# Bounds from the two-particle reduced Hamiltonian: 6 electrons in 5 orbitals of carbonyl selenide with its C–Se bond stretched to 2.30 Å

Carbonyl selenide (COSe, SMILES O=C=[Se]), with its C–Se bond stretched from 1.67 to 2.30 Å. Bond lengths in Å: O–C 1.15. We keep 6 electrons in 5 localized RHF/def2-SVP orbitals, and freeze the other 42. Filled in the mean field: 1 = σ(C–Se), 2 = s(Se), 3 = π(O–C). Empty: 4 = π*(O–C), 5 = σ*(C–Se).

H = Σ h_pq E_pq + ½ Σ (pq|rs) (E_pq E_rs − δ_qr E_ps), where E_pq = a†_p↑ a_q↑ + a†_p↓ a_q↓. It is defined by these rounded integrals, in units of 10 millihartree, with h_pq = h_qp and (pq|rs) = (qp|rs) = (rs|pq). Any others are zero.
h11 = −254, h22 = −216, h33 = −234, h44 = −207, h55 = −176, h12 = −12, h15 = −15, h25 = 18, h34 = 11
(11|11) = 61, (11|22) = 27, (11|33) = 35, (11|44) = 49, (11|55) = 36, (22|22) = 49, (22|33) = 16, (22|44) = 21, (22|55) = 42, (33|33) = 65, (33|44) = 52, (33|55) = 21, (44|44) = 56, (44|55) = 27, (55|55) = 42
(12|12) = 1, (13|13) = 1, (14|14) = 6, (15|15) = 7, (25|25) = 8, (34|34) = 14, (45|45) = 1
(11|12) = 1, (11|15) = 11, (11|25) = −7, (11|34) = −10, (22|15) = −6, (22|25) = 1, (22|34) = −3, (33|15) = 7, (33|25) = −3, (33|34) = 11, (44|15) = 10, (44|25) = −4, (44|34) = −2, (55|12) = 1, (55|15) = −2, (55|25) = −1, (55|34) = −4
(12|15) = −1, (12|25) = −3, (13|14) = −3, (13|45) = −1, (14|24) = −1, (14|35) = −1, (14|45) = 3, (15|25) = −1, (15|34) = −3, (25|34) = 1

Proved bounds are rounded outwards, and the gaps between them come from the printed numbers. Means, estimates and other approximate numbers below are rounded one at a time, so a list of them can miss its exact total in the last digit, and one that shows as zero may just be small. The bounds and gains that are used to compare choices come from unrounded coefficients, so a proof with rounded ones can differ from them. Choices that are combined are tuned again together, so their gains do not simply add.

The aim is to bound the lowest energy E of 6 electrons from below, with a proof that diagonalizes only a two-particle matrix.

## A trial state

H is small enough to diagonalize numerically, so we use the ground state and its energy to choose a short trial state, allowing up to nine configurations and 36 determinants in all. For an upper bound, mix these configurations, where |↑↓202⟩ means a†_1↑ a†_2↓ a†_3↑ a†_3↓ a†_5↑ a†_5↓ acting on the vacuum, and so on:
φ1 = |22200⟩
φ2 = |22020⟩
φ3 = |20202⟩
φ4 = |02202⟩
φ5 = |02220⟩
φ6 = |↑2↑↓↓⟩ − 2|↑2↓↑↓⟩ + |↑2↓↓↑⟩ + |↓2↑↑↓⟩ − 2|↓2↑↓↑⟩ + |↓2↓↑↑⟩
φ7 = |↑↓202⟩ − |↓↑202⟩
φ8 = |↑220↓⟩ − |↓220↑⟩
The determinant |22200⟩ has the energy −2·254 − 2·216 − 2·234 + 61 + 49 + 65 + 4·27 + 4·35 + 4·16 − 2·1 − 2·1 = −925. By the Slater–Condon rules, the lower triangle of ⟨φi|H + 925|φj⟩ is
φ1: 0
φ2: 14, 111
φ3: 8, 0, 117
φ4: 7, 0, 1, 129
φ5: 6, 1, 0, 1, 109
φ6: −18, −12, 0, −12, 6, 1194
φ7: 2, 0, −16, −18, 0, −6, 192
φ8: 2, 0, 6, −24, 6, 30, −14, 112
Take ψ = 100 φ1 − 12 φ2 − 7 φ3 − 6 φ4 − 5 φ5 + φ6 − 2 φ7 − 3 φ8. Then ⟨ψ|H + 925|ψ⟩ = −33744 and ⟨ψ|ψ⟩ = 10292, so E ≤ −925 − 33744/10292 ≤ −928.27.

## Putting every pair in the lowest pair state

Each of N particles belongs to N − 1 pairs, so H is the sum over all pairs of M/(N − 1), where M = h(1) + h(2) + (N − 1) v(1, 2) is Coleman's reduced Hamiltonian for two particles, and v is the repulsion. If M's lowest eigenvalue is m, then M − m is a sum of projectors on pair states, each of which contributes the square of an operator that removes a pair. There are N(N − 1)/2 pairs, so E ≥ N m/2.

Write s12 for the singlet pair state of orbitals 1 and 2, t12 for their triplets, and so on. The diagonal of M is 2 h_pp + (N − 1)(pp|pp) for s_pp, and h_pp + h_qq + (N − 1)((pp|qq) ± (pq|pq)) for s_pq and t_pq. All eigenvalues below include the off-diagonal elements too, and were bounded in exact arithmetic.

With N = 6 electrons, the diagonal is
s11 −203, s12 −330, s13 −308, s14 −186, s15 −215, s22 −187, s23 −370, s24 −318, s25 −142, s33 −143, s34 −111, s35 −305, s44 −134, s45 −243, s55 −142
t12 −340, t13 −318, t14 −246, t15 −285, t23 −370, t24 −318, t25 −222, t34 −251, t35 −305, t45 −253
Its lowest singlet and triplet eigenvalues are at least −374.22 and −374.2, so E ≥ −3·374.22 = −1122.66.

The same can be done with the 4 holes. The completely filled state has the energy −673. Holes repel each other as electrons do, and their one-particle matrix is minus the Fock matrix of that state, h′_pq = −h_pq − Σ_r (2 (pq|rr) − (pr|rq)):
h′11 = −86, h′22 = −36, h′33 = −64, h′44 = −126, h′55 = −102, h′12 = 7, h′15 = −16, h′25 = 9, h′34 = 11

With N = 4 holes, the diagonal is
s11 11, s12 −38, s13 −42, s14 −47, s15 −59, s22 75, s23 −52, s24 −99, s25 12, s33 67, s34 8, s35 −103, s44 −84, s45 −144, s55 −78
t12 −44, t13 −48, t14 −83, t15 −101, t23 −52, t24 −99, t25 −36, t34 −76, t35 −103, t45 −150
Its lowest singlet and triplet eigenvalues are at least −149.98 and −151.03, so E ≥ −673 − 2·151.03 = −975.06.

Holes do better, so go on with holes. The bound is still about 46.8 below the upper bound.

## Limits on how the pairs can be distributed

From now on let s12 and t12 also stand for the mean numbers of hole pairs in those states, and n1 for the mean number of holes in orbital 1. Counting pairs gives 3 n1 = 2 s11 + Σ_q (s1q + t1q), over q ≠ 1. The bound lets all 6 pairs sit in one state, which fermions can't do. None of these quantities can be negative:
- 3 − Σ s, summed over all singlet states, which is half the excess of the total spin squared over its least value.
- 1 − n_p + s_pp, 2 − n_p − n_q + 2 s_pq and 6 − 3 n_p − 3 n_q + 2 t_pq, from squaring the operators that add a pair of holes (the D condition).
- n_p − 2 s_pp, n_p + s_pq − t_pq and 3 n_p − 3 s_pq − t_pq, from squaring the operators that flip a spin in p, or move a particle from p to q without or with a spin matrix (the G condition).
Subtracting any positive multiples of them from H only lowers it, and changes only the diagonal of M and a constant. Subtracting x s_pq or x t_pq lowers that element by 3x, and subtracting x n_p lowers each element by x for each of its particles in p.

Optimizing all 71 quantities together shows that they could raise the bound to about −942.25 (computed, not proved), and we look for a short proof that comes close to that. We add a few quantities at a time, and stop when the rest would close little of the gap to the upper bound.

## Round 1

The bound so far would be reached by about these numbers of pairs, after sharing out any under 0.1 among the rest:
t45 = 6
They imply n ≈ (0.00, 0.00, 0.00, 2.00, 2.00), against (0.02, 0.01, 0.03, 1.97, 1.98) in ψ. By itself a quantity can help only if it is negative for these numbers, and it can be used most heavily if it is nearly zero in ψ. Each table has a selection of the quantities not yet subtracted. Of those that are clearly negative, it has up to seven that are most negative compared with their effect on M, and any with Σ s. Of those that are clearly positive, it has the one that is smallest in ψ. The last column is what each quantity would add alone, with the best multiples (computed, not proved).

| quantity | for these numbers | in ψ | gain |
| --- | --- | --- | --- |
| 3 − Σ s | 3.00 | 0.00 | 0.0 |
| 1 − n4 + s44 | −1.00 | 0.02 | 26.0 |
| 1 − n5 + s55 | −1.00 | 0.01 | 24.4 |
| 2 − n4 − n5 + 2 s45 | −2.00 | 0.00 | 0.4 |
| n4 + s45 − t45 | −4.00 | 0.02 | 0.7 |
| n5 + s45 − t45 | −4.00 | 0.03 | 0.7 |

Optimizing these together, and leaving out those that add little, leads us to subtract
17.8(1 − n4 + s44) + 13.3(1 − n5 + s55)

This leaves the constant 31.1 to pay, and the diagonal of M becomes
s11 11, s12 −38, s13 −42, s14 −29.2, s15 −45.7, s22 75, s23 −52, s24 −81.2, s25 25.3, s33 67, s34 25.8, s35 −89.7, s44 −101.8, s45 −112.9, s55 −91.3
t12 −44, t13 −48, t14 −65.2, t15 −87.7, t23 −52, t24 −81.2, t25 −22.7, t34 −58.2, t35 −89.7, t45 −118.9
Its lowest singlet and triplet eigenvalues are at least −120.32 and −120.31, so E ≥ −673 − 2·120.32 − 31.1 = −944.74.

## Round 2

The bound so far would be reached by about these numbers of pairs, after sharing out any under 0.1 among the rest:
s15 = 0.43, s44 = 0.73, s55 = 1.08, t45 = 3.76
They imply n ≈ (0.14, 0.00, 0.00, 1.74, 2.12).

| quantity | for these numbers | in ψ | gain |
| --- | --- | --- | --- |
| 3 − Σ s | 0.76 | 0.00 | 0.0 |
| 6 − 3 n1 − 3 n5 + 2 t15 | −0.78 | 0.03 | 1.0 |
| 3 n1 − 3 s15 − t15 | −0.86 | 0.02 | 1.4 |
| 6 − 3 n2 − 3 n5 + 2 t25 | −0.35 | 0.03 | 0.2 |
| 6 − 3 n3 − 3 n5 + 2 t35 | −0.35 | 0.06 | 0.3 |
| 2 − n4 − n5 + 2 s45 | −1.86 | 0.00 | 0.1 |
| n4 + s45 − t45 | −2.02 | 0.02 | 0.1 |
| n5 + s45 − t45 | −1.64 | 0.03 | 0.1 |

Optimizing these together with the ones subtracted earlier, and leaving out those that add little, leads us to subtract, in all,
4.8(3 − Σ s) + 23.6(1 − n4 + s44) + 16.2(1 − n5 + s55) + 6.6(3 n1 − 3 s15 − t15) + 2.5(n5 + s45 − t45)

This leaves the constant 54.2 to pay, and the diagonal of M becomes
s11 −14.2, s12 −43.4, s13 −47.4, s14 −28.8, s15 8.7, s22 89.4, s23 −37.6, s24 −61, s25 40.1, s33 81.4, s34 46, s35 −74.9, s44 −93.2, s45 −99.8, s55 −84.8
t12 −63.8, t13 −67.8, t14 −79.2, t15 −87.3, t23 −52, t24 −75.4, t25 −22.3, t34 −52.4, t35 −89.3, t45 −105.2
Its lowest singlet and triplet eigenvalues are at least −107.63 and −107.63, so E ≥ −673 − 2·107.63 − 54.2 = −942.46.

## Where the slack is

As we saw, all the quantities together give about −942.25. They only change the diagonal of M. The full D, Q and G conditions, whose squares also mix different orbitals, would give about −928.76 with the same limit on the spin (both computed, not proved).

The lower bound is at most 14.19 below the upper bound. Evaluating each nonnegative part in ψ shows where that slack lies.

| part | slack |
| --- | --- |
| 4.8(3 − Σ s) | 0.00 |
| 23.6(1 − n4 + s44) | 0.39 |
| 16.2(1 − n5 + s55) | 0.15 |
| 6.6(3 n1 − 3 s15 − t15) | 0.16 |
| 2.5(n5 + s45 − t45) | 0.09 |
| the pairs above the lowest eigenvalue of M | 13.40 |

## Result

So −942.46 ≤ E ≤ −928.27 is proved for this Hamiltonian. The window is 14.19 wide (about 142 millihartree). Diagonalizing in floating point gives E ≈ −928.47, which isn't part of the proof.

# The same method for 6 electrons in 5 orbitals of carbonyl selenide with its C–Se bond stretched to 3.30 Å

Carbonyl selenide (COSe, SMILES O=C=[Se]), with its C–Se bond stretched from 1.67 to 3.30 Å. It lies along z. Bond lengths in Å: O–C 1.15. We keep 6 electrons in 5 localized RHF/def2-SVP orbitals, and freeze the other 42. Filled in the mean field: 1 = sp(C), 2 = s(Se), 3 = πy(O–C). Empty: 4 = πy*(O–C), 5 = pz(Se).

H = Σ h_pq E_pq + ½ Σ (pq|rs) (E_pq E_rs − δ_qr E_ps), where E_pq = a†_p↑ a_q↑ + a†_p↓ a_q↓. It is defined by these rounded integrals, in units of 10 millihartree, with h_pq = h_qp and (pq|rs) = (qp|rs) = (rs|pq). Any others are zero.
h11 = −232, h22 = −193, h33 = −226, h44 = −198, h55 = −148, h12 = −1, h15 = 7, h25 = −11, h34 = 9
(11|11) = 63, (11|22) = 18, (11|33) = 36, (11|44) = 51, (11|55) = 20, (22|22) = 48, (22|33) = 13, (22|44) = 15, (22|55) = 43, (33|33) = 65, (33|44) = 52, (33|55) = 14, (44|44) = 57, (44|55) = 16, (55|55) = 43
(13|13) = 2, (14|14) = 8, (15|15) = 1, (25|25) = 9, (34|34) = 14
(11|15) = −5, (11|25) = 4, (11|34) = −10, (22|15) = 2, (22|34) = −2, (33|15) = −3, (33|25) = 2, (33|34) = 11, (44|15) = −4, (44|25) = 3, (44|34) = −3, (55|15) = 2, (55|34) = −2
(12|25) = 1, (13|14) = −3, (14|45) = −1, (15|34) = 1

The aim is to bound the lowest energy E of 6 electrons from below, with a proof that diagonalizes only a two-particle matrix.

## A trial state

H is small enough to diagonalize numerically, so we use the ground state and its energy to choose a short trial state, allowing up to nine configurations and 36 determinants in all. For an upper bound, mix these configurations, where |22200⟩ means a†_1↑ a†_1↓ a†_2↑ a†_2↓ a†_3↑ a†_3↓ acting on the vacuum, and so on:
φ1 = |22200⟩
φ2 = |22020⟩
φ3 = |20202⟩
φ4 = |02220⟩
The determinant |22200⟩ has the energy −2·232 − 2·193 − 2·226 + 63 + 48 + 65 + 4·18 + 4·36 + 4·13 − 2·2 = −862. By the Slater–Condon rules, the lower triangle of ⟨φi|H + 862|φj⟩ is
φ1: 0
φ2: 14, 104
φ3: 9, 0, 95
φ4: 8, 2, 0, 90
Take ψ = 50 φ1 − 6 φ2 − 5 φ3 − 4 φ4. Then ⟨ψ|H + 862|ψ⟩ = −8445 and ⟨ψ|ψ⟩ = 2577, so E ≤ −862 − 8445/2577 ≤ −865.27.

## Putting every pair in the lowest pair state

All eigenvalues below include the off-diagonal elements too, and were bounded in exact arithmetic.

With N = 6 electrons, the diagonal is
s11 −149, s12 −335, s13 −268, s14 −135, s15 −275, s22 −146, s23 −354, s24 −316, s25 −81, s33 −127, s34 −94, s35 −304, s44 −111, s45 −266, s55 −81
t12 −335, t13 −288, t14 −215, t15 −285, t23 −354, t24 −316, t25 −171, t34 −234, t35 −304, t45 −266
Its lowest singlet and triplet eigenvalues are at least −354.07 and −354.07, so E ≥ −3·354.07 = −1062.21.

The same can be done with the 4 holes. The completely filled state has the energy −674. Holes repel each other as electrons do, and their one-particle matrix is minus the Fock matrix of that state, h′_pq = −h_pq − Σ_r (2 (pq|rr) − (pr|rq)):
h′11 = −70, h′22 = −24, h′33 = −53, h′44 = −105, h′55 = −71, h′12 = 1, h′15 = 6, h′25 = −7, h′34 = 8

With N = 4 holes, the diagonal is
s11 49, s12 −40, s13 −9, s14 2, s15 −78, s22 96, s23 −38, s24 −84, s25 61, s33 89, s34 40, s35 −82, s44 −39, s45 −128, s55 −13
t12 −40, t13 −21, t14 −46, t15 −84, t23 −38, t24 −84, t25 7, t34 −44, t35 −82, t45 −128
Its lowest singlet and triplet eigenvalues are at least −128.83 and −128.37, so E ≥ −674 − 2·128.83 = −931.66.

Holes do better, so go on with holes. The bound is still about 66.4 below the upper bound.

## Limits on how the pairs can be distributed

From now on let s12 and t12 also stand for the mean numbers of hole pairs in those states, and n1 for the mean number of holes in orbital 1. Counting pairs gives 3 n1 = 2 s11 + Σ_q (s1q + t1q), over q ≠ 1. None of these quantities can be negative:
- 3 − Σ s, summed over all singlet states, which is half the excess of the total spin squared over its least value.
- 1 − n_p + s_pp, 2 − n_p − n_q + 2 s_pq and 6 − 3 n_p − 3 n_q + 2 t_pq, from squaring the operators that add a pair of holes (the D condition).
- n_p − 2 s_pp, n_p + s_pq − t_pq and 3 n_p − 3 s_pq − t_pq, from squaring the operators that flip a spin in p, or move a particle from p to q without or with a spin matrix (the G condition).
Subtracting x s_pq or x t_pq lowers that element by 3x, and subtracting x n_p lowers each element by x for each of its particles in p.

Optimizing all 71 quantities together shows that they could raise the bound to about −872.70 (computed, not proved), and we look for a short proof that comes close to that.

## Round 1

The bound so far would be reached by about these numbers of pairs, after sharing out any under 0.1 among the rest:
s45 = 6
They imply n ≈ (0.00, 0.00, 0.00, 2.00, 2.00), against (0.01, 0.02, 0.03, 1.96, 1.98) in ψ. The last column is what each quantity would add alone, with the best multiples (computed, not proved).

| quantity | for these numbers | in ψ | gain |
| --- | --- | --- | --- |
| 3 − Σ s | −3.00 | 0.00 | 0.5 |
| 1 − n4 + s44 | −1.00 | 0.02 | 36.8 |
| n4 − 2 s44 | 2.00 | 0.00 | 0.0 |
| 1 − n5 + s55 | −1.00 | 0.01 | 40.3 |
| 6 − 3 n4 − 3 n5 + 2 t45 | −6.00 | 0.00 | 0.5 |
| 3 n4 − 3 s45 − t45 | −12.00 | 0.06 | 0.9 |
| 3 n5 − 3 s45 − t45 | −12.00 | 0.12 | 0.9 |

Optimizing these together, and leaving out those that add little, leads us to subtract
15.6(1 − n4 + s44) + 43(1 − n5 + s55)

This leaves the constant 58.6 to pay, and the diagonal of M becomes
s11 49, s12 −40, s13 −9, s14 17.6, s15 −35, s22 96, s23 −38, s24 −68.4, s25 104, s33 89, s34 55.6, s35 −39, s44 −54.6, s45 −69.4, s55 −56
t12 −40, t13 −21, t14 −30.4, t15 −41, t23 −38, t24 −68.4, t25 50, t34 −28.4, t35 −39, t45 −69.4
Its lowest singlet and triplet eigenvalues are at least −71.82 and −71.38, so E ≥ −674 − 2·71.82 − 58.6 = −876.24.

## Round 2

The bound so far would be reached by about these numbers of pairs, after sharing out any under 0.1 among the rest:
s24 = 1.36, s33 = 0.13, s44 = 1.42, s45 = 3.09
They imply n ≈ (0.00, 0.45, 0.09, 2.43, 1.03).

| quantity | for these numbers | in ψ | gain |
| --- | --- | --- | --- |
| 3 − Σ s | −3.00 | 0.00 | 0.4 |
| n2 − 2 s22 | 0.45 | 0.00 | 0.0 |
| 6 − 3 n2 − 3 n4 + 2 t24 | −2.65 | 0.12 | 0.6 |
| 3 n2 − 3 s24 − t24 | −2.72 | 0.00 | 0.6 |
| 6 − 3 n3 − 3 n4 + 2 t34 | −1.55 | 0.04 | 0.8 |
| 6 − 3 n4 − 3 n5 + 2 t45 | −4.38 | 0.00 | 0.5 |
| 3 n4 − 3 s45 − t45 | −1.98 | 0.06 | 0.2 |
| 3 n5 − 3 s45 − t45 | −6.18 | 0.12 | 0.6 |

Optimizing these together with the ones subtracted earlier, and leaving out those that add little, leads us to subtract, in all,
17.4(1 − n4 + s44) + 40.6(1 − n5 + s55) + 1.5(3 n2 − 3 s24 − t24) + 0.8(6 − 3 n3 − 3 n4 + 2 t34)

This leaves the constant 62.8 to pay, and the diagonal of M becomes
s11 49, s12 −44.5, s13 −6.6, s14 21.8, s15 −37.4, s22 87, s23 −40.1, s24 −55.2, s25 97.1, s33 93.8, s34 62.2, s35 −39, s44 −51.6, s45 −67.6, s55 −53.6
t12 −44.5, t13 −18.6, t14 −26.2, t15 −43.4, t23 −40.1, t24 −64.2, t25 43.1, t34 −26.6, t35 −39, t45 −67.6
Its lowest singlet and triplet eigenvalues are at least −69 and −69, so E ≥ −674 − 2·69 − 62.8 = −874.8.

## Round 3

The bound so far would be reached by about these numbers of pairs, after sharing out any under 0.1 among the rest:
s15 = 0.31, s44 = 0.96, s45 = 0.95, s55 = 0.73, t24 = 0.5, t45 = 2.55
They imply n ≈ (0.10, 0.17, 0.00, 1.97, 1.76).

| quantity | for these numbers | in ψ | gain |
| --- | --- | --- | --- |
| 3 − Σ s | 0.05 | 0.00 | 0.0 |
| 2 − n1 − n4 + 2 s14 | −0.08 | 0.03 | 0.0 |
| 6 − 3 n1 − 3 n4 + 2 t14 | −0.23 | 0.08 | 0.1 |
| 3 n1 − 3 s15 − t15 | −0.62 | 0.00 | 1.0 |
| 2 − n2 − n4 + 2 s24 | −0.14 | 0.04 | 0.1 |
| n2 + s24 − t24 | −0.33 | 0.00 | 0.4 |
| 6 − 3 n4 − 3 n5 + 2 t45 | −0.09 | 0.00 | 0.0 |
| 3 n5 − 3 s45 − t45 | −0.13 | 0.12 | 0.0 |

Optimizing these together with the ones subtracted earlier, and leaving out those that add little, leads us to subtract, in all,
13.7(1 − n4 + s44) + 44.9(1 − n5 + s55) + 2.3(3 n1 − 3 s15 − t15) + 4.2(n2 + s24 − t24) + 4.4(3 n2 − 3 s24 − t24) + 0.1(3 n5 − 3 s45 − t45)

This leaves the constant 58.6 to pay, and the diagonal of M becomes
s11 35.2, s12 −64.3, s13 −15.9, s14 8.8, s15 −19.6, s22 61.2, s23 −55.4, s24 −60.7, s25 88.2, s33 89, s34 53.7, s35 −37.4, s44 −52.7, s45 −68.8, s55 −58.5
t12 −64.3, t13 −27.9, t14 −39.2, t15 −39.4, t23 −55.4, t24 −61.9, t25 34.2, t34 −30.3, t35 −37.4, t45 −69.4
Its lowest singlet and triplet eigenvalues are at least −70.47 and −70.47, so E ≥ −674 − 2·70.47 − 58.6 = −873.54.

## Where the slack is

As we saw, all the quantities together give about −872.70. They only change the diagonal of M. The full D, Q and G conditions, whose squares also mix different orbitals, would give about −865.56 with the same limit on the spin (both computed, not proved).

The lower bound is at most 8.27 below the upper bound.

| part | slack |
| --- | --- |
| 13.7(1 − n4 + s44) | 0.28 |
| 44.9(1 − n5 + s55) | 0.44 |
| 2.3(3 n1 − 3 s15 − t15) | 0.00 |
| 4.2(n2 + s24 − t24) | 0.00 |
| 4.4(3 n2 − 3 s24 − t24) | 0.00 |
| 0.1(3 n5 − 3 s45 − t45) | 0.01 |
| the pairs above the lowest eigenvalue of M | 7.54 |

## Result

So −873.54 ≤ E ≤ −865.27 is proved for this Hamiltonian. The window is 8.27 wide (about 83 millihartree). Diagonalizing in floating point gives E ≈ −865.48, which isn't part of the proof.

# The same method for 7 electrons in 6 orbitals of the radical [CH2]C(C)=C=O with its C3–H8, C3–H9 and C3–H10 bonds stretched to 1.20 Å

The radical C₄H₅O (SMILES [CH2]C(C)=C=O, with its heavy atoms numbered from the left), with its C3–H8, C3–H9 and C3–H10 bonds stretched from 1.09 to 1.20 Å. We keep 7 electrons in 6 delocalized ROHF/6-31G orbitals of the doublet, named by their main parts, and freeze the other 30. Filled in the mean field: 1 = σ(C3–H8) + σ(C3–H9), 2 = p(O), 3 = p(O) + σ(C3–H8) − σ(C3–H9). Half filled: 4 = p(C1) − p(C4). Empty: 5 = σ*(C3–H8) + σ*(C3–H9), 6 = σ*(C3–H8) − σ*(C3–H9). Only the repulsion integrals that round to at least 20 millihartree in size are kept, and the mean field of the others is included in h.

H = Σ h_pq E_pq + ½ Σ (pq|rs) (E_pq E_rs − δ_qr E_ps), where E_pq = a†_p↑ a_q↑ + a†_p↓ a_q↓. It is defined by these rounded integrals, in units of 10 millihartree, with h_pq = h_qp and (pq|rs) = (qp|rs) = (rs|pq). Any others are zero.
h11 = −264, h22 = −208, h33 = −234, h44 = −146, h55 = −181, h66 = −177, h15 = −21, h23 = 10, h24 = −4, h34 = −1, h36 = −16, h46 = 4
(11|11) = 57, (11|22) = 17, (11|33) = 47, (11|44) = 19, (11|55) = 54, (11|66) = 49, (22|22) = 60, (22|33) = 21, (22|44) = 22, (22|55) = 16, (22|66) = 18, (33|33) = 44, (33|44) = 19, (33|55) = 45, (33|66) = 47, (44|44) = 44, (44|55) = 18, (44|66) = 19, (55|55) = 53, (55|66) = 49, (66|66) = 52
(13|13) = 12, (15|15) = 12, (16|16) = 5, (23|23) = 6, (24|24) = 3, (35|35) = 7, (36|36) = 11, (56|56) = 11
(11|15) = 9, (11|23) = −9, (11|36) = 2, (11|46) = −2, (22|23) = 13, (22|24) = 7, (22|34) = 3, (22|36) = 3, (33|15) = 3, (33|23) = −7, (33|36) = 3, (44|24) = −3, (44|34) = −2, (55|15) = 7, (55|23) = −9, (55|46) = −2, (66|15) = 4, (66|23) = −9, (66|26) = −2, (66|36) = 5, (66|46) = −2
(12|13) = −3, (12|56) = −3, (13|16) = −3, (13|35) = −6, (13|56) = 10, (15|26) = −2, (15|36) = 8, (16|35) = 5, (16|56) = −5, (23|24) = 3, (25|35) = −2, (25|56) = 2, (26|36) = −3, (35|56) = −6

The aim is to bound the lowest energy E of 7 electrons from below, with a proof that diagonalizes only a two-particle matrix.

## A trial state

H is small enough to diagonalize numerically, so we use the ground state and its energy to choose a short trial state, allowing up to nine configurations and 36 determinants in all. For an upper bound, mix these configurations, where |2↑↓↑02⟩ means a†_1↑ a†_1↓ a†_2↑ a†_3↓ a†_4↑ a†_6↑ a†_6↓ acting on the vacuum, and so on:
φ1 = |222↑00⟩
φ2 = |↑2↓↑↑↓⟩ − |↑2↓↑↓↑⟩ − |↓2↑↑↑↓⟩ + |↓2↑↑↓↑⟩
φ3 = |022↑20⟩
φ4 = |220↑02⟩
φ5 = |220↑20⟩
φ6 = |2↑↓↑02⟩ − |2↓↑↑02⟩
φ7 = |022↑02⟩
φ8 = |↑↑2↑↓↓⟩ + |↑↓2↑↑↓⟩ − 2|↑↓2↑↓↑⟩ − 2|↓↑2↑↑↓⟩ + |↓↑2↑↓↑⟩ + |↓↓2↑↑↑⟩
The determinant |222↑00⟩ has the energy −2·264 − 2·208 − 2·234 − 146 + 57 + 60 + 44 + 4·17 + 4·47 + 2·19 + 4·21 + 2·22 + 2·19 − 2·12 − 2·6 − 3 = −976. By the Slater–Condon rules, the lower triangle of ⟨φi|H + 976|φj⟩ is
φ1: 0
φ2: −26, 674
φ3: 12, 24, 158
φ4: 11, 24, 0, 144
φ5: 7, 30, 12, 11, 133
φ6: 6, 8, 0, −14, 0, 357
φ7: 5, 30, 11, 12, 0, 6, 175
φ8: 12, 12, −6, 0, 0, −12, −18, 2208
Take ψ = 100 φ1 + 5 φ2 − 8 φ3 − 8 φ4 − 5 φ5 − 2 φ6 − 3 φ7 − φ8. Then ⟨ψ|H + 976|ψ⟩ = −37090 and ⟨ψ|ψ⟩ = 10282, so E ≤ −976 − 37090/10282 ≤ −979.60.

## Putting every pair in the lowest pair state

All eigenvalues below include the off-diagonal elements too, and were bounded in exact arithmetic.

With N = 7 electrons, the diagonal is
s11 −186, s12 −370, s13 −144, s14 −296, s15 −49, s16 −117, s22 −56, s23 −280, s24 −204, s25 −293, s26 −277, s33 −204, s34 −266, s35 −103, s36 −63, s44 −28, s45 −219, s46 −209, s55 −44, s56 2, s66 −42
t12 −370, t13 −288, t14 −296, t15 −193, t16 −177, t23 −352, t24 −240, t25 −293, t26 −277, t34 −266, t35 −187, t36 −195, t45 −219, t46 −209, t56 −130
Its lowest singlet and triplet eigenvalues are at least −392.23 and −382.89, so E ≥ −3.5·392.23 = −1372.805.

The same can be done with the 5 holes. The completely filled state has the energy −404. Holes repel each other as electrons do, and their one-particle matrix is minus the Fock matrix of that state, h′_pq = −h_pq − Σ_r (2 (pq|rr) − (pr|rq)):
h′11 = −136, h′22 = −31, h′33 = −132, h′44 = −89, h′55 = −206, h′66 = −212, h′15 = −20, h′23 = 30, h′26 = 4, h′36 = −11, h′46 = 6

With N = 5 holes, the diagonal is
s11 −44, s12 −99, s13 −32, s14 −149, s15 −78, s16 −132, s22 178, s23 −55, s24 −20, s25 −173, s26 −171, s33 −88, s34 −145, s35 −130, s36 −112, s44 −2, s45 −223, s46 −225, s55 −200, s56 −178, s66 −216
t12 −99, t13 −128, t14 −149, t15 −174, t16 −172, t23 −103, t24 −44, t25 −173, t26 −171, t34 −145, t35 −186, t36 −200, t45 −223, t46 −225, t56 −266
Its lowest singlet and triplet eigenvalues are at least −270.74 and −272.3, so E ≥ −404 − 2.5·272.3 = −1084.75.

Holes do better, so go on with holes. The bound is still about 105.2 below the upper bound.

## Limits on how the pairs can be distributed

From now on let s12 and t12 also stand for the mean numbers of hole pairs in those states, and n1 for the mean number of holes in orbital 1. Counting pairs gives 4 n1 = 2 s11 + Σ_q (s1q + t1q), over q ≠ 1. The bound lets all 10 pairs sit in one state, which fermions can't do. None of these quantities can be negative:
- 4 − Σ s, summed over all singlet states, which is half the excess of the total spin squared over its least value.
- 1 − n_p + s_pp, 2 − n_p − n_q + 2 s_pq and 6 − 3 n_p − 3 n_q + 2 t_pq, from squaring the operators that add a pair of holes (the D condition).
- n_p − 2 s_pp, n_p + s_pq − t_pq and 3 n_p − 3 s_pq − t_pq, from squaring the operators that flip a spin in p, or move a particle from p to q without or with a spin matrix (the G condition).
Subtracting x s_pq or x t_pq lowers that element by 4x, and subtracting x n_p lowers each element by x for each of its particles in p.

Optimizing all 103 quantities together shows that they could raise the bound to about −1027.60 (computed, not proved), and we look for a short proof that comes close to that.

## Round 1

The bound so far would be reached by about these numbers of pairs, after sharing out any under 0.1 among the rest:
t16 = 0.28, t35 = 0.23, t56 = 9.49
They imply n ≈ (0.07, 0.00, 0.06, 0.00, 2.43, 2.44), against (0.03, 0.00, 0.03, 1.00, 1.97, 1.97) in ψ. That puts more than two holes in orbitals 5 and 6. The last column is what each quantity would add alone, with the best multiples (computed, not proved).

| quantity | for these numbers | in ψ | gain |
| --- | --- | --- | --- |
| 4 − Σ s | 4.00 | 0.00 | 0.0 |
| 1 − n5 + s55 | −1.43 | 0.01 | 1.3 |
| 1 − n6 + s66 | −1.44 | 0.01 | 1.2 |
| 6 − 3 n1 − 3 n5 + 2 t15 | −1.50 | 0.03 | 3.4 |
| 6 − 3 n3 − 3 n6 + 2 t36 | −1.50 | 0.03 | 10.1 |
| 2 − n5 − n6 + 2 s56 | −2.87 | 0.02 | 26.6 |
| n5 + s56 − t56 | −7.06 | 0.04 | 3.0 |
| n6 + s56 − t56 | −7.05 | 0.04 | 2.8 |

Optimizing these together, and leaving out those that add little, leads us to subtract
9.2(4 − Σ s) + 4.8(6 − 3 n1 − 3 n5 + 2 t15) + 4(2 − n5 − n6 + 2 s56) + 10.7(n5 + s56 − t56)

This leaves the constant 73.6 to pay, and the diagonal of M becomes
s11 21.6, s12 −47.8, s13 19.2, s14 −97.8, s15 −19.1, s16 −76.8, s22 214.8, s23 −18.2, s24 16.8, s25 −128.5, s26 −130.2, s33 −51.2, s34 −108.2, s35 −85.5, s36 −71.2, s44 34.8, s45 −178.5, s46 −184.2, s55 −147.8, s56 −204.3, s66 −171.2
t12 −84.6, t13 −113.6, t14 −134.6, t15 −190.3, t16 −153.6, t23 −103, t24 −44, t25 −165.3, t26 −167, t34 −145, t35 −178.3, t36 −196, t45 −215.3, t46 −221, t56 −211.5
Its lowest singlet and triplet eigenvalues are at least −223.02 and −223.06, so E ≥ −404 − 2.5·223.06 − 73.6 = −1035.25.

## Round 2

The bound so far would be reached by about these numbers of pairs, after sharing out any under 0.1 among the rest:
s15 = 0.12, s36 = 0.2, s55 = 1.01, s56 = 1.07, s66 = 1.59, t16 = 0.22, t35 = 0.33, t45 = 1.14, t46 = 1.29, t56 = 3.03
They imply n ≈ (0.09, 0.00, 0.13, 0.61, 1.93, 2.25).

| quantity | for these numbers | in ψ | gain |
| --- | --- | --- | --- |
| 1 − n4 + s44 | 0.39 | 0.00 | 0.0 |
| n6 − 2 s66 | −0.93 | 0.01 | 1.7 |
| 6 − 3 n1 − 3 n6 + 2 t16 | −0.56 | 0.06 | 2.4 |
| 6 − 3 n2 − 3 n6 + 2 t26 | −0.74 | 0.07 | 1.9 |
| 6 − 3 n3 − 3 n6 + 2 t36 | −1.14 | 0.03 | 1.4 |
| n4 + s45 − t45 | −0.53 | 0.01 | 0.5 |
| 2 − n4 − n6 + 2 s46 | −0.86 | 0.01 | 2.4 |
| n4 + s46 − t46 | −0.68 | 0.01 | 0.6 |

Optimizing these together with the ones subtracted earlier, and leaving out those that add little, leads us to subtract, in all,
9.2(4 − Σ s) + 4.1(n6 − 2 s66) + 4.4(6 − 3 n1 − 3 n5 + 2 t15) + 4.5(n4 + s45 − t45) + 3.9(n4 + s46 − t46) + 14.8(n5 + s56 − t56)

This leaves the constant 63.2 to pay, and the diagonal of M becomes
s11 19.2, s12 −49, s13 18, s14 −107.4, s15 −29.6, s16 −86.1, s22 214.8, s23 −18.2, s24 8.4, s25 −137.8, s26 −138.3, s33 −51.2, s34 −116.6, s35 −94.8, s36 −79.3, s44 18, s45 −214.2, s46 −216.3, s55 −166.4, s56 −206.1, s66 −154.6
t12 −85.8, t13 −114.8, t14 −144.2, t15 −197.6, t16 −162.9, t23 −103, t24 −52.4, t25 −174.6, t26 −175.1, t34 −153.4, t35 −187.6, t36 −204.1, t45 −215, t46 −221.9, t56 −212.5
Its lowest singlet and triplet eigenvalues are at least −225.16 and −225.28, so E ≥ −404 − 2.5·225.28 − 63.2 = −1030.4.

## Where the slack is

As we saw, all the quantities together give about −1027.60. They only change the diagonal of M. The full D, Q and G conditions, whose squares also mix different orbitals, would give about −980.02 with the same limit on the spin (both computed, not proved).

The lower bound is at most 50.80 below the upper bound.

| part | slack |
| --- | --- |
| 9.2(4 − Σ s) | 0.00 |
| 4.1(n6 − 2 s66) | 0.04 |
| 4.4(6 − 3 n1 − 3 n5 + 2 t15) | 0.13 |
| 4.5(n4 + s45 − t45) | 0.06 |
| 3.9(n4 + s46 − t46) | 0.05 |
| 14.8(n5 + s56 − t56) | 0.55 |
| the pairs above the lowest eigenvalue of M | 49.95 |
| rounding of the total and of the rows above | 0.02 |

## Result

So −1030.40 ≤ E ≤ −979.60 is proved for this Hamiltonian. The window is 50.80 wide (about 508 millihartree). Diagonalizing in floating point gives E ≈ −979.83, which isn't part of the proof.